Weighted cluster bounds for the pair-hopping model on the kagome strip at n = 7/5

Spin-½ electrons move on an infinite one-dimensional lattice with sites A, B, C, D and E in each cell. Each cell's bonds, with the far end's cell offset in brackets, are of three types:
  α (spokes): A–B, A–C, A–D, A–E
  β (edges): B–D, C–E
  γ (edges): D–B(1), E–C(1)
Coordination numbers are 4 for A, and 3 for B, C, D and E.

  H = Σ_bonds [−t T_ij − W P_ij],

with T_ij = Σ_σ (c†_iσ c_jσ + h.c.), n_i = n_i↑ + n_i↓ and P_ij = c†_i↑ c†_i↓ c_j↓ c_j↑ + h.c. Here t = 1 and W = 2. There are n = 7/5 electrons per site, or 7 per cell, and e is the ground-state energy per site. How well do clusters of 2 to 8 sites bound e from below?

Bounds are rounded outwards (lower ones down, upper ones up), and levels are rounded down unless marked “about”; a tiny safety margin can shift even round values. Unless stated otherwise, gaps and percentages come from the printed numbers.

Single bonds. Sharing each site's terms equally among its bonds writes H − μ Σ n_i, with μ = 4.9, as a sum of two-site operators h.
  α, 4 per cell (1 = A, 2 = B): h = −T_12 − 2 P_12 − 1.225 n_1 − (49/30) n_2. With N = 0 to 4 electrons the lowest levels are 0, −2.4498, −6.1174, −5.3082 and −343/60.
  β, 2 per cell (1 = B, 2 = D): h = −T_12 − 2 P_12 − (49/30)(n_1 + n_2). The levels are 0, −79/30, −64/15 − √5 ≥ −6.5028, −5.9 and −98/15.
  γ, 2 per cell (1 = D, 2 = B): the same h as β.
A cell has ⟨Σ n_i⟩ = 7, so e ≥ [4 × (−6.1174) + 2 × (−6.5334) + 2 × (−6.5334) + 4.9 × 7]/5 ≥ −3.2607.

Upper bounds come from trial states. Uncorrelated sites, filled at random, have energy 0. A BCS state (on-site pair amplitudes up to 0.40) gives e ≤ −1.7877. Matrix-product states of bond dimension 16, 40 and 100 give e ≤ −1.8894, −1.9380 and −1.9436. A gap is the distance from a lower bound to −1.9436, relative to the energy 1.9436 gained over the uncorrelated sites.

Anderson's clusters. Averaging a ground state over the lattice's symmetries keeps its energy and gives equivalent terms equal means. The equivalent sites are B ~ C ~ D ~ E. So if a cluster operator h has the same total coefficient, for each type of term, as one cell of H − μ Σ n_i, then 5e − 7μ = ⟨h⟩, which is at least the lowest level λ of h over all sectors of particle number and Sᶻ. Each bound has its own best μ, and a cluster's means refer to a mixture of the lowest states of h with the right density. Several clusters (I, II, …) may share h, and then their λ add. In equal sharing, each of them counts once for every symmetric copy that it has per cell. The table gives the lower bound on e when each total is shared equally, and when the shares are optimized. Sites are named by position, so B1 is site B of cell 1.
row | sites | shape | bonds | largest sector | equal weights | optimized | gap | seconds
(a) | A0 B0 D0; A0 D0 B1 | triangle; path | 2α 1β; 1α 1γ | 9 | −2.9169 | −2.6138 | 34% | 0.1
(b) | A0 B0 D0; B0 D0 B1 | triangle; path | 2α 1β; 1β 1γ | 9 | −2.9265 | −2.6329 | 35% | <0.1
(c) | A0 B0 D0 B1 | triangle, one dangling site | 2α 1β 1γ | 36 | −2.4318 | −2.2962 | 18% | <0.1
(d) | A0 B0 D0 E0 B1 | triangle, two dangling sites | 3α 1β 1γ | 100 | −2.4585 | −2.2226 | 14% | 0.2
(e) | D0 A1 B1 D1 B2 | triangle, two dangling sites | 2α 1β 2γ | 100 | −2.4635 | −2.2101 | 14% | <0.1
(f) | A0 B0 C0 D0 E0 B1 | two triangles, one dangling site | 4α 2β 1γ | 400 | −2.3936 | −2.1691 | 12% | 0.4
(g) | A0 B0 C0 D0 E0 B1 C1 | two triangles, two dangling sites | 4α 2β 2γ | 1225 | −2.2834 | −2.1438 | 10% | 0.7
(h) | A0 B0 C0 D0 E0 A1 B1 C1 | two triangles, 6-ring | 6α 2β 2γ | 4900 | −2.2208 | −2.1101 | 8.6% | 7
(i) | D0 E0 A1 B1 C1 D1 E1 B2 | two triangles, three dangling sites | 4α 2β 3γ | 4900 | −2.2667 | −2.0575 | 5.9% | 8
With equal weights (d) and (e) each lose to some smaller cluster. Optimized, (e) with 5 sites beats every equal-weight row. At equal size, optimized (i) beats (h) despite having fewer bonds.

Number the sites as listed, from 1. Row (a) has bonds α 12 13, β 23 in I and α 12, γ 23 in II. Its optimized weights, at μ = 4.36, round to
  h on I = −3.42(T_12 + T_13)/2 − 2 T_23 − 4.81(P_12 + P_13)/2 − 4 P_23 − 3.01 n_1 − 9.22(n_2 + n_3)/2.
  h on II = −0.58 T_12 − 2 T_23 − 3.19 P_12 − 4 P_23 − 1.35 n_1 − 5.25 n_2 − 2.97 n_3.
With 0, 1, 2, … electrons the lowest levels are about 0.00, −7.82, −18.51, −19.53, −24.452, −22.66, −24.460 on I; 0.00, −6.46, −15.56, −16.57, −19.136, −17.97, −19.140 on II. The proved minima give e ≥ [−24.4601 − 19.1401 + 4.36 × 7]/5 ≥ −2.6161. A separate certificate, not shown, has less rounded coefficients, and its own minima over all particle numbers give −2.6138.

Row (e) has bonds α 23 24, β 34, γ 13 45. Its optimized weights, at μ = 2.36, round to
  h = −4(T_23 + T_24)/2 − 2 T_34 − 2(T_13 + T_45)/2 − 8(P_23 + P_24)/2 − 4 P_34 − 4(P_13 + P_45)/2 − 2.36 n_2 − 0.95(n_1 + n_5)/2 − 8.49(n_3 + n_4)/2.
The levels are about 0.00, −7.84, −19.66, −20.97, −26.27, −26.38, −27.567, −26.97, −27.573, −23.58, −23.60. The proved minimum gives e ≥ [−27.5731 + 2.36 × 7]/5 ≥ −2.2107. A separate certificate with less rounded coefficients gives −2.2101.

Row (f) has bonds α 12 13 14 15, β 24 35, γ 46. Its optimized weights, at μ = 2.47, round to
  h = −1.23 T_12 − 1.16(T_13 + T_15)/2 − 1.61 T_14 − 1.77 T_24 − 0.23 T_35 − 2 T_46 − 0.1 P_12 − 2.49(P_13 + P_15)/2 − 5.41 P_14 − 4.6 P_24 + 0.6 P_35 − 4 P_46 − 2.47 n_1 − 1.61 n_2 − 0.58(n_3 + n_5)/2 − 6.25 n_4 − 1.44 n_6.
The levels are about 0.00, −8.06, −20.15, −21.80, −25.67, −26.14, −27.88, −27.90, −28.136, −28.02, −28.134, −24.65, −24.70. The proved minimum gives e ≥ [−28.1358 + 2.47 × 7]/5 ≥ −2.1692. A separate certificate with less rounded coefficients gives −2.1691.

Row (g) has bonds α 12 13 14 15, β 24 35, γ 46 57. In its certificate, at μ = 1.99, h is the sum over rows of the coefficient times the average of the operators.
operators | equal share | mean at equal shares (uncertified) | optimized coefficient, rounded
T_ij on α bonds, total −4:
  T_12, T_13 | 1/2 | 0.35 | −1.8
  T_14, T_15 | 1/2 | 0.42 | −2.2
P_ij on α bonds, total −8:
  P_12, P_13 | 1/2 | 0.37 | −1.2
  P_14, P_15 | 1/2 | 0.41 | −6.8
n_i on B, C, D and E, total −7.96:
  n_2, n_3 | 1/3 | 1.45 | −1.24
  n_4, n_5 | 1/3 | 1.11 | −5.9
  n_6, n_7 | 1/3 | 1.68 | −0.82
The terms that leave no choice add −2(T_24 + T_35)/2 − 2(T_46 + T_57)/2 − 4(P_24 + P_35)/2 − 4(P_46 + P_57)/2 − 1.99 n_1.
The levels are about 0.00, −4.82, −12.47, −15.63, −20.97, −21.44, −23.60, −23.59, −24.642, −23.84, −24.650, −22.94, −23.18, −20.06, −19.90. The proved minimum gives e ≥ [−24.6496 + 1.99 × 7]/5 ≥ −2.1440. A separate certificate with less rounded coefficients gives −2.1438. Equal weights let ⟨n_6⟩ exceed ⟨n_4⟩ by 0.57, and the optimum brings both to about 1.41.

Reweighting (g) gains 0.1396, or 41% of its gap at equal weights. By the unrounded bounds of separate runs, reweighting only n_i gives 84% of that gain, only P_ij gives 2% and only T_ij gives under 1%. Reweighting all but n_i gives 2%, all but P_ij gives 87% and all but T_ij gives 98%.

The gap 0.2002 of (g) splits among the terms of H by the difference of their uncertified means:
term | coefficient per site | mean in the bound | in the best trial state | part of the gap
T_ij on α bonds | −0.8 | 0.377 | 0.408 | −0.025
T_ij on β bonds | −0.4 | 0.585 | 0.427 | 0.063
T_ij on γ bonds | −0.4 | 0.788 | 0.533 | 0.102
P_ij on α bonds | −1.6 | 0.375 | 0.402 | −0.043
P_ij on β bonds | −0.8 | 0.428 | 0.385 | 0.034
P_ij on γ bonds | −0.8 | 0.438 | 0.352 | 0.069

Result: −2.0575 ≤ e ≤ −1.9436, a gap of 5.9%. The lower bound comes from row (i), by a separate certificate that is not shown. The best mean-field energy found, −1.7877, is too high by 0.1559 to 0.2698.